Classical Heisenberg spins on the triangular lattice, with J₁, J₂, J₃, J₄ and J₅

The infinite triangular lattice consists of the integer points (x, y), with metric R² = x² + xy + y². Each site has a classical unit vector S in three dimensions, and H = Σ J Sᵢ·Sⱼ, counting each pair once, with couplings labelled by symmetry class.

class | R² | example | pairs per site
1 | 1 | (0,0) to (1,0) | 3
2 | 3 | (0,0) to (1,1) | 3
3 | 4 | (0,0) to (2,0) | 3
4 | 7 | (0,0) to (2,1) | 6
5 | 9 | (0,0) to (3,0) | 3

Bound the ground-state energy per site, E₀, for (J₁, J₂, J₃, J₄, J₅) = (20, 1, 2, 1, 1), (−10, 3, −2, 1, 1), (10, 3, 2, 2, 4) and (10, 2, −3, −2, −1).

Decimal bounds are rounded outwards (lower ones down, upper ones up). Gaps come from the printed bounds.

The Luttinger–Tisza method relaxes |S| = 1 on every site to ⟨|S|²⟩ = 1 on average. The energy is then a quadratic form in Fourier modes, so E₀ ≥ min λ(k), where λ is Λ = ½ Σ J e^(ik·r), summed over the separations r. Here k·r = ux + vy.
Λ = J₁(cos u + cos(u−v) + cos v) + J₂(cos(2u−v) + cos(u+v) + cos(u−2v)) + J₃(cos 2u + cos(2u−2v) + cos 2v) + J₄(cos(3u−v) + cos(3u−2v) + cos(2u+v) + cos(2u−3v) + cos(u+2v) + cos(u−3v)) + J₅(cos 3u + cos(3u−3v) + cos 3v)

Symmetric points of the zone give:
k₁ = (0°, 0°): 3J₁ + 3J₂ + 3J₃ + 6J₄ + 3J₅
k₂ = (180°, 0°): 3J₃ − J₁ − J₂ − 2J₄ − J₅
k₃ = (−120°, 120°): (6J₂ + 6J₅ − 3J₁ − 3J₃ − 6J₄)/2

For (20, 1, 2, 1, 1), in terms of each class's mean C = ⟨Sᵢ·Sⱼ⟩, the energy per site is E = 60C₁ + 3C₂ + 6C₃ + 6C₄ + 3C₅ ≥ −78. A squared sum of the spins a, b, c, … of a cluster is never negative, and averaging it over the cluster's symmetry images constrains these means. Brackets give the classes of its pairs. Elaborate squares can do better than simple ones, but are listed only where they match the best bound from λ.
On the rhombus a (0,0), b (1,0), c (0,1), d (1,1) [ab, ac, bc, bd, cd in class 1; ad in 2], ⟨|a + 2b + 2c + d|²⟩ = 10 + 24C₁ + 2C₂, so L₁ = 5 + 12C₁ + C₂ ≥ 0.
On the 4-site cluster a (0,0), b (1,0), c (3,0), d (0,1) [ab, ad, bd in 1; bc in 3; cd in 4; ac in 5], ⟨|a + 2b + c + 2d|²⟩ = 10 + 16C₁ + 4C₃ + 4C₄ + 2C₅, so L₂ = 5 + 8C₁ + 2C₃ + 2C₄ + C₅ ≥ 0. So E + 30 = 3L₁ + 3L₂ ≥ 0.
In floating point, λ = 78, −18, −30 at the symmetric points. The least found is −30, at k₃.
Coplanar spins at azimuth k·r on the site at r, with k = (120°, −120°), all at polar angle 90° (as whenever none is given), have C = (−1/2, 1, −1/2, −1/2, 1) and E = −30. So E₀ = −30. Relative to the size of the upper bound, the gaps were 160% (bonds) and 0 (squares). The lower bound used only ⟨|S|²⟩ = 1, so it holds for every mode. The uniform mode has eigenvalue 78, so at magnetization M, E ≥ −30 + 108M², and a field h ≥ 216, which adds −hM, saturates the spins.

For (−10, 3, −2, 1, 1), E = −30C₁ + 9C₂ − 6C₃ + 6C₄ + 3C₅ ≥ −54.
On the centred triangle a (0,0), b (3,0), c (1,1), d (0,3) [ac, bc, cd in 2; ab, ad, bd in 5], ⟨|a + b − c + d|²⟩ = 4 − 6C₂ + 6C₅, so L₃ = 2 − 3C₂ + 3C₅ ≥ 0.
On the centred triangle a (1,−1), b (−1,0), c (0,0), d (0,1) [ac, bc, cd in 1; ab, ad, bd in 2], L₄ = ⟨|a + b − 2c + d|²⟩ = 7 − 12C₁ + 6C₂ ≥ 0.
On a (1,−1), b (−2,0), c (0,0), d (0,1) [ac, cd in 1; ad in 2; bc in 3; ab, bd in 4], L₅ = ⟨|a + b − 2c + d|²⟩ = 7 − 8C₁ + 2C₂ − 4C₃ + 4C₄ ≥ 0. So E + 23 = L₃ + (3/2)L₄ + (3/2)L₅ ≥ 0.
Here λ = −18, −2, 27 at the symmetric points. A numerical search suggests the line k = (2q, q). Along it, with t = cos q, λ = 32t⁶ + 32t⁵ − 48t⁴ − 8t³ − 10t² − 32t + 16, which is least at t = 0.8834. The least found is −22.3958, at k = (55.9°, 27.9°). A grid of N steps along each reciprocal period misses at most B(2π/N)²/8, where B sums bounds on Λ's second derivatives in those phases. With B = 200, the grids N = 8, 64, 8192 (refined only where needed, in interval arithmetic) have the least λ = −22.3137, −22.3952, −22.3958, and so prove E₀ ≥ −37.8, −22.64, −22.3959.
Coplanar spins with k = (55.9°, 27.9°) have C = (0.775784, 0.404754, 0.249969, −0.083749, −0.254261) and E ≤ −22.3958. So −22.3959 ≤ E₀ ≤ −22.3958. The gaps were 141% (bonds), 2.7% (squares) and 0.00045% (Luttinger–Tisza, all from the grid and rounding).

For (10, 3, 2, 2, 4), E = 30C₁ + 9C₂ + 6C₃ + 12C₄ + 12C₅ ≥ −69.
On a (0,−1), b (−1,0), c (2,0), d (1,1), e (0,2) [ab, cd, de in 1; ce in 3; ac, ad, bd, be in 4; ae, bc in 5], L₆ = ⟨|a + b + c + d + e|²⟩ = 5 + 6C₁ + 2C₃ + 8C₄ + 4C₅ ≥ 0.
On the sites of L₁, ⟨|a + b + c + d|²⟩ = 4 + 10C₁ + 2C₂, so L₇ = 2 + 5C₁ + C₂ ≥ 0.
On a (0,0), b (1,0), c (2,0), d (3,0), e (1,1), f (0,3) [ab, bc, be, cd, ce in 1; ae, de, ef in 2; ac, bd in 3; bf, cf in 4; ad, af, df in 5], ⟨|a + b + c + d + e + f|²⟩ = 6 + 10C₁ + 6C₂ + 4C₃ + 4C₄ + 6C₅, so L₈ = 3 + 5C₁ + 3C₂ + 2C₃ + 2C₄ + 3C₅ ≥ 0.
On the parallelogram a (0,−1), b (−1,0), c (2,0), d (1,1) [ab, cd in 1; ac, ad, bd in 4; bc in 5], ⟨|a + b + c + d|²⟩ = 4 + 4C₁ + 6C₄ + 2C₅, so L₉ = 2 + 2C₁ + 3C₄ + C₅ ≥ 0.
On (0,0), (3,0), (0,3) [all pairs in class 5], ⟨|a + b + c|²⟩ = 3 + 6C₅, so L₁₀ = 1 + 2C₅ ≥ 0. So E + 141/8 = (11/12)L₆ + (11/4)L₇ + (25/12)L₈ + (1/6)L₉ + (23/24)L₁₀ ≥ 0.
Here λ = 69, −15, −3 at the symmetric points. A numerical search suggests the line k = (180° + q, 2q). Along it, with t = cos q, λ = 128t⁶ − 64t⁵ − 144t⁴ + 24t³ + 52t² − 2t − 9, which is least at t = 0.9478. The least found is −16.1138, at k = (198.6°, 37.2°). With B = 364, the grids N = 8, 64, 8192 have the least λ = −15, −16.0838, −16.1138, and so prove E₀ ≥ −43.1, −16.53, −16.1139.
Coplanar spins with k = (−161.4°, 37.2°) have C = (−0.366336, −0.041389, 0.620660, −0.208838, −0.497430) and E ≤ −16.1138. So −16.1139 ≤ E₀ ≤ −16.1138. The gaps were 328% (bonds), 9.4% (squares) and 0.00062% (Luttinger–Tisza, all from the grid and rounding).

For (10, 2, −3, −2, −1), E = 30C₁ + 6C₂ − 9C₃ − 12C₄ − 3C₅ ≥ −60.
On a (1,−1), b (0,0), c (1,0), d (3,0), e (0,1) [ab, ac, bc, be, ce in 1; ae in 2; cd in 3; ad, de in 4; bd in 5], ⟨|a + b + 2c − d + e|²⟩ = 8 + 16C₁ + 2C₂ − 4C₃ − 4C₄ − 2C₅, so L₁₁ = 4 + 8C₁ + C₂ − 2C₃ − 2C₄ − C₅ ≥ 0.
On a (1,−1), b (0,0), c (1,0), d (2,0), e (0,1), f (1,1) [ab, ac, bc, be, cd, ce, cf, df, ef in 1; ad, ae, bf, de in 2; af, bd in 3], ⟨|a + b + c + d + e + f|²⟩ = 6 + 18C₁ + 8C₂ + 4C₃, so L₁₂ = 3 + 9C₁ + 4C₂ + 2C₃ ≥ 0.
On a (0,0), b (2,0), c (0,1), d (2,1), e (−1,2), f (1,2) [ac, bd, ce, df in 1; ae, bc, bf, cf in 2; ab, cd, ef in 3; ad, af, be, de in 4], ⟨|b + d + f − a − c − e|²⟩ = 6 + 8C₁ − 6C₃ − 8C₄, so L₁₃ = 3 + 4C₁ − 3C₃ − 4C₄ ≥ 0.
On a (1,0), b (3,0), c (0,1), d (3,1), e (0,2), f (2,2) [ac, bd, ce, df in 1; ae, bf in 2; ab, ef in 3; ad, af, bc, be, cf, de in 4; cd in 5], ⟨|a − b + c − d + e − f|²⟩ = 6 + 8C₁ + 4C₂ − 4C₃ − 12C₄ − 2C₅, so L₁₄ = 3 + 4C₁ + 2C₂ − 2C₃ − 6C₄ − C₅ ≥ 0.
On the sites of L₄, ⟨|a + b + c + d|²⟩ = 4 + 6C₁ + 6C₂, so L₁₅ = 2 + 3C₁ + 3C₂ ≥ 0. So E + 183/11 = (57/22)L₁₁ + (3/22)L₁₂ + (12/11)L₁₃ + (9/22)L₁₄ + (15/22)L₁₅ ≥ 0.
Here λ = 12, −16, −3/2 at the symmetric points. A numerical search suggests the line k = (q, 0). Along it, with t = cos q, λ = −24t³ − 16t² + 38t + 14, which is least at t = −0.9819. The least found is −16.0180, at k = (169.1°, 0°). With B = 260, the grids N = 8, 64, 8192 have the least λ = −16, −16.0179, −16.0180, and so prove E₀ ≥ −36.1, −16.34, −16.0181.
Coplanar spins with k = (169.1°, 0°) have C = (−0.3213058, −0.3451439, 0.9523239, −0.2983279, −0.2276739) and E ≤ −16.0179. So −16.0181 ≤ E₀ ≤ −16.0179. The gaps were 275% (bonds), 3.9% (squares) and 0.0012% (Luttinger–Tisza, all from the grid and rounding).